Ground-state bootstrap of a chain of double wells

On the whole of ℝ³, with ħ = 1, H = 0.5p_x² + 0.125p_y² + 0.5p_z² + V and
  V = −2(x² + y² + z²) + (x⁴ + y⁴ + z⁴) + 2(x²y² + y²z²) + 0.25x.
Bound the ground energy E₀ on both sides.

Bounds, including derived ones, are rounded outwards (lower ones down, upper ones up). Widths, growth factors and percentages come from the printed numbers, and keep two significant digits.

Expanded, V = x⁴ + 2x²y² + y⁴ + 2y²z² + z⁴ − 2x² − 2y² − 2z² + 0.25x. The ground state is invariant under z → −z and y → −y. The partial derivatives of V are
  V_x = 4x³ + 4xy² − 4x + 0.25
  V_y = 4x²y + 4y³ + 4yz² − 4y
  V_z = 4y²z + 4z³ − 4z
Stationarity, ⟨[H, O]⟩ = 0, gives
  O = xp_x: ⟨p_x²⟩ = 4⟨x⁴⟩ + 4⟨x²y²⟩ − 4⟨x²⟩ + 0.25⟨x⟩
  O = yp_y: ⟨p_y²⟩ = 16⟨x²y²⟩ + 16⟨y⁴⟩ + 16⟨y²z²⟩ − 16⟨y²⟩
  O = zp_z: ⟨p_z²⟩ = 4⟨y²z²⟩ + 4⟨z⁴⟩ − 4⟨z²⟩
  O = p_x: 4⟨x³⟩ + 4⟨xy²⟩ − 4⟨x⟩ + 0.25 = 0
So E₀ = ⟨ε⟩, with ε = 3x⁴ + 6x²y² + 3y⁴ + 6y²z² + 3z⁴ − 4x² − 4y² − 4z² + 0.375x.

Every state has ⟨O†O⟩ ≥ 0, and the ground state also has ⟨O†[H, O]⟩ ≥ 0, as O cannot lower its energy. For O = ∂_x + W, with a polynomial W, these are ⟨P⟩ ≥ 0 and ⟨N⟩ ≥ 0, where
  P = xV_x + W² − W_x, N = ½V_xx − 2WV_x + 0.5W_x² + 0.125W_y² + 0.5W_z², and likewise in the other variables, with their own ⟨p²⟩ from above as the first term of P.

From below:
  O = ∂_x + 0.3 + 0.5x − 0.2x² − 0.2y²: P₁ = 4.04x⁴ + 4.08x²y² + 0.04y⁴ − 0.2x³ − 0.2xy² − 3.87x² − 0.12y² + 0.95x − 0.41
  O = ∂_y + 2.9y − 0.1xy: P₂ = 16.01x²y² + 16y⁴ + 16y²z² − 0.58xy² − 7.59y² + 0.1x − 2.9
  O = ∂_z + 0.5z: P₃ = 4y²z² + 4z⁴ − 3.75z² − 0.5
  ε − 0.5P₁ − 0.125P₂ − 0.5P₃ = 0.98x⁴ + 1.95875x²y² + 0.98y⁴ + 2y²z² + z⁴ + 0.1x³ + 0.1725xy² − 2.065x² − 2.99125y² − 2.125z² − 0.1125x + 0.8175
This equals −1.5 + 0.612y²z² + Σ vᵀGv, where the positive pivots of G's Gaussian elimination show that it is a sum of squares:
  v = (z², y², x², x, 1), G = [1, 0.694, 0, 0, −1.0625; 0.694, 0.98, 0.684875, 0.03855, −1.49889; 0, 0.684875, 0.98, 0.05, −1.05; 0, 0.03855, 0.05, 0.035, −0.05625; −1.0625, −1.49889, −1.05, −0.05625, 2.3175], pivots ≈ 1.0, 0.50, 0.039, 0.032, 0.024
  v = (xy, y), G = [0.589, 0.0477; 0.0477, 0.00653], pivots ≈ 0.59, 0.0027
Hence E₀ ≥ −1.5.

From above:
  O = ∂_x + 2.8x: N₄ = −22.4x⁴ − 22.4x²y² + 28.4x² + 2y² − 1.4x + 1.92
  O = ∂_y + 4.3y: N₅ = −34.4x²y² − 34.4y⁴ − 34.4y²z² + 2x² + 40.4y² + 2z² + 0.31125
  O = ∂_z + 2.7z: N₆ = −21.6y²z² − 21.6z⁴ + 2y² + 27.6z² + 1.645
  −ε − 0.135N₄ − 0.0885N₅ − 0.139N₆ + 0.016V_x = 0.024x⁴ + 0.0684x²y² + 0.0444y⁴ + 0.0468y²z² + 0.0024z⁴ + 0.064x³ + 0.064xy² − 0.011x² − 0.1234y² − 0.0134z² − 0.25x − 0.511400625
This equals −0.73 + 0.04x²y² + 0.04y²z² + vᵀGv:
  v = (z², y², x², x, 1), G = [0.0024, 0.0034, 0, 0, −0.0067; 0.0034, 0.0444, 0.0142, 0.032, −0.0617; 0, 0.0142, 0.024, 0.032, −0.05; 0, 0.032, 0.032, 0.089, −0.125; −0.0067, −0.0617, −0.05, −0.125, 0.218599375], pivots ≈ 0.0024, 0.040, 0.019, 0.041, 0.021
Hence E₀ ≤ 0.73.

Give weight 1 to x, y and z and weight 2 to each momentum. Both conditions, for all O up to a total weight, and stationarity, for products of two such O, form a semidefinite program in the moments. Its least and greatest ⟨H⟩ bound E₀, and its duals are checked exactly. The width between the bounds is relative to the zero-point energy, E₀ − min V ≈ 2.22.

constraints | free moments | lower | upper | width | seconds
⟨V⟩ with position moments only | 13 | −2.2538 | none | — | 0.03
weight 2, without ⟨O†[H, O]⟩ ≥ 0 | 12 | −1.41 | none | — | 0.04
weight 2 (13 operators) | 17 | −1.41 | 0.61 | 0.91 | 0.07
weight 3 (32 operators) | 44 | −0.084 | 0.39 | 0.21 | 0.2
weight 4 (71 operators) | 84 | −0.03468 | 0.020 | 0.025 | 1
weight 5 (140 operators) | 164 | −0.034082 | −0.03361 | 2.1×10⁻⁴ | 11

Trial states give E₀ ≤ −0.003 (Hartree product) and E₀ ≤ −0.034069 (24 oscillator states a variable). The bootstrap's upper bound passes the first at weight 5.

With constraints left out at weight 4, each bound's distance from the opposite end of the best interval, [−0.034082, −0.034069], grows by the factor in brackets:

restriction | lower | upper
no product of two momenta | −0.0396 (×9.1) | 0.056 (×1.7)
no O above weight 2 mixes variables | −0.119 (×140) | 0.29 (×6.0)
⟨O†[H, O]⟩ ≥ 0 only to weight 3, stationarity kept | −0.080 (×75) | 0.39 (×7.8)
⟨O†O⟩ only to weight 3 | −0.073 (×64) | 0.24 (×5.1)
no O of weight 4 acts on x | −0.057 (×38) | 0.21 (×4.5)

The same constraints bound other means. The further columns are uncertified.

mean of | certified at weight 4 | a loose optimum at weight 2, without ⟨O†[H, O]⟩ ≥ 0 | Hartree product state
x | [−0.279, −0.230] | −0.031 | −0.24
x² | [0.507, 0.534] | 0.94 | 0.52
y² | [0.196, 0.212] | 0.17 | 0.18
z² | [0.472, 0.505] | 0.95 | 0.49
x²y² | [0.0857, 0.0913] | 0.00017 | 0.093
y²z² | [0.0811, 0.0868] | 0 within 10⁻⁴ | 0.088
x²z² | [0.242, 0.283] | 1.01 | 0.25
x⁴ | [0.604, 0.643] | 1.01 | 0.61
p_x² | [0.670, 0.728] | 0.26 | 0.67

The covariance of x² and y² is in [−0.028, −0.008], so they are anticorrelated. The variance of y is at least 0.196, so the dipole sum rule makes its polarizability at least 16 × 0.196² ≥ 0.614. A Gaussian with variances 0.38, 0.2 and 0.4, centred at (−0.17, 0, 0), gives E₀ ≤ 0.161, above the best upper bound by 8.8% of the zero-point energy.